A lower bound from overlapping impurity models for a C₂₀H₁₄ anion with four hexagons in the Hubbard model

The neutral parent is C₂₀H₁₄, with the SMILES C=C1C=C2C3=CC=CC=C3C3=CC=CC=C3C2=CC1=C. Its 20 carbons, numbered in that order, have one π orbital each, and the 23 bonds are 1–2–…–20, 2–19, 4–17, 5–10 and 11–16. The Hamiltonian is H = −t Σ hᵢⱼ + U Σ nᵢ↑nᵢ↓, where hᵢⱼ = Σσ (c†ᵢσ cⱼσ + h.c.) hops along a bond. Here t = 1 and U = 3, so energies are in units of t.

We bound E₀, the lowest energy of this finite lattice model with 21 π electrons, by writing H as small impurity models plus free electrons.

Bounds are rounded outwards (lower ones down, upper ones up). Gaps and their percentages come from the printed numbers.

The Hückel levels are ±2.549, ±2.117, ±1.971, ±1.550, ±1.337, ±1.310, ±1, ±0.775, ±0.758 and ±0.236, so 21 free electrons leave an open shell, with one in the orbital at 0.236. The best determinant found gives −11.044 and a matrix-product state of bond dimension 320 gives E₀ ≤ −13.364. The difference, 2.320, serves as the correlation energy.

Let P be the spin-summed density matrix of free electrons at a temperature τ. For τ = 0.7, the best of seven tried for single atoms, the chemical potential is 0.14 and the occupations, each rounded from its full value, are 1.96, 1.92, 1.91, 1.84, 1.78 (×2), 1.67, 1.58, 1.57, 1.27, 0.93, 0.59, 0.58, 0.45, 0.32, 0.31, 0.24, 0.14, 0.11 and 0.06. In P, atom i is tied to just one other orbital, its bath fᵢ ∝ Σ Pᵢⱼcⱼ over j ≠ i. Since 3n↑n↓ = 1.5(n − 1)² + 1.5(n − 1), we take from H, for each atom, the two-orbital piece 1.5(nᵢ − 1)² − vΣσ(c†ᵢσfᵢσ + h.c.) + a(nᵢ − 1) + b(Σσ f†ᵢσfᵢσ − 1), with fᵢ normalized. What remains has no interaction, and the lowest energies of all the parts add up to a lower bound, although the fᵢ overlap. A piece's lowest energy is taken over all electron numbers. Below, fᵢ is row i of 100P, rounded and without its smallest entries, for the first of the equivalent atoms; v, a and b are tuned; and the slack is the piece's mean in the symmetry-averaged trial state less its bound.

atoms | fᵢ ∝ | v | a | b | energy ≥ | slack
1, 20 | 50c₂ − 6c₂₀ − 5c₄ − 4c₁₈ − 2c₃ − 2c₁₉ | 0.35 | −0.64 | −0.19 | −0.2960 | 0.108
2, 19 | 50c₁ + 46c₃ + 40c₁₉ − 8c₁₇ − 4c₅ − 2c₂₀ | 0.74 | −0.45 | −0.27 | −0.9129 | 0.114
3, 18 | 47c₄ + 46c₂ − 9c₁₈ − 5c₆ − 4c₁₀ − 4c₂₀ − 3c₁₆ − 2c₁ | 0.47 | −0.64 | −0.28 | −0.4653 | 0.128
4, 17 | 47c₃ + 43c₁₇ + 42c₅ − 8c₁₉ − 7c₁₁ − 5c₁ − 4c₇ − 4c₁₅ − 3c₉ + 2c₁₃ | 0.59 | −0.66 | −0.4 | −0.6556 | 0.107
5, 16 | 46c₆ + 43c₁₀ + 42c₄ − 9c₈ − 7c₁₆ − 4c₂ − 4c₁₂ − 3c₁₈ + 2c₁₄ | 0.61 | −0.55 | −0.33 | −0.6874 | 0.117
6, 15 | 50c₇ + 46c₅ − 10c₉ − 5c₃ − 4c₁₇ − 3c₁₁ − 2c₈ | 0.54 | −0.55 | −0.29 | −0.5720 | 0.089
7, 14 | 50c₆ + 50c₈ − 9c₁₀ − 4c₄ − 2c₉ + 2c₁₆ | 0.55 | −0.52 | −0.37 | −0.5838 | 0.085
8, 13 | 50c₇ + 50c₉ − 9c₅ − 4c₁₁ − 2c₆ + 2c₁₇ | 0.54 | −0.52 | −0.37 | −0.5673 | 0.084
9, 12 | 50c₈ + 46c₁₀ − 10c₆ − 5c₁₂ − 4c₁₆ − 3c₄ − 2c₇ | 0.54 | −0.52 | −0.3 | −0.5700 | 0.089
10, 11 | 46c₉ + 43c₅ + 42c₁₁ − 9c₇ − 7c₁₇ − 4c₃ − 4c₁₃ − 3c₁₅ | 0.58 | −0.61 | −0.4 | −0.6361 | 0.112

The 20 pieces add up to at least −11.8928. H's one-body matrix less theirs has eigenvalues e = 0.0129, 0.3537, 0.4294, 0.6379, 0.6594, 0.6603, 0.7055, 0.7219, 0.7253, 0.7261, 0.7292, 0.7337, 0.7635, 0.8494, 1.1075, 1.1264, 1.1746, 1.6465, 1.7137 and 2.2430, and the remainder is Σ e(n − 1) over those orbitals, plus (U/2)(21 − 20) = 1.5. With 21 electrons Σ e(n − 1) is at least −5.726, so E₀ ≥ 1.5 − 5.726 − 11.8928 = −16.1188. The 20 pieces' slacks add up to 2.066, which is 75% of the 2.7548 between this and the upper bound.

With P unrounded, τ sets how far the baths reach. A piece can also be a bond with its baths (orthogonalized to it and each other), any one-body terms and tuned shares of U. Each bound is found and verified in about 0.7 s for atoms and 3.5 s for bonds, and gaps are shares of the correlation energy.

τ | neighbours' share of Σ Pᵢⱼ², i ≠ j | E₀ ≥ from 20 atoms | gap | E₀ ≥ from 23 bonds | gap
0.1 | 86% | −17.291 | 169% | −15.300 | 83%
0.2 | 88% | −17.041 | 158% | −15.166 | 78%
0.3 | 91% | −16.705 | 144% | −14.992 | 70%
0.5 | 95% | −16.264 | 125% | −14.710 | 58%
0.7 | 97% | −16.126 | 119% | −14.584 | 53%
1 | 99% | −16.185 | 122% | −14.558 | 51%
2 | 99.9% | −16.532 | 137% | −14.837 | 63%

Without baths, the bounds and gaps are −23.970 (457%) for atoms, −20.921 (326%) for bonds, −17.628 (184%) for triples and −15.504 (92%) for connected sets of four. At best, −14.558 ≤ E₀ ≤ −13.364. At other U, the best of those temperatures give:

U | best determinant | E₀ ≤ | τ | E₀ ≥ from atoms | gap | τ | E₀ ≥ from bonds | gap
1 | −21.482 | −21.783 | 0.3 | −22.587 | 267% | 0.2 | −22.122 | 113%
2 | −16.045 | −17.252 | 0.5 | −19.082 | 152% | 0.5 | −18.049 | 66%
4 | −7.387 | −10.084 | 1 | −13.544 | 128% | 1 | −11.578 | 55%
8 | 1.332 | −1.080 | 2 | −5.676 | 191% | 2 | −3.341 | 94%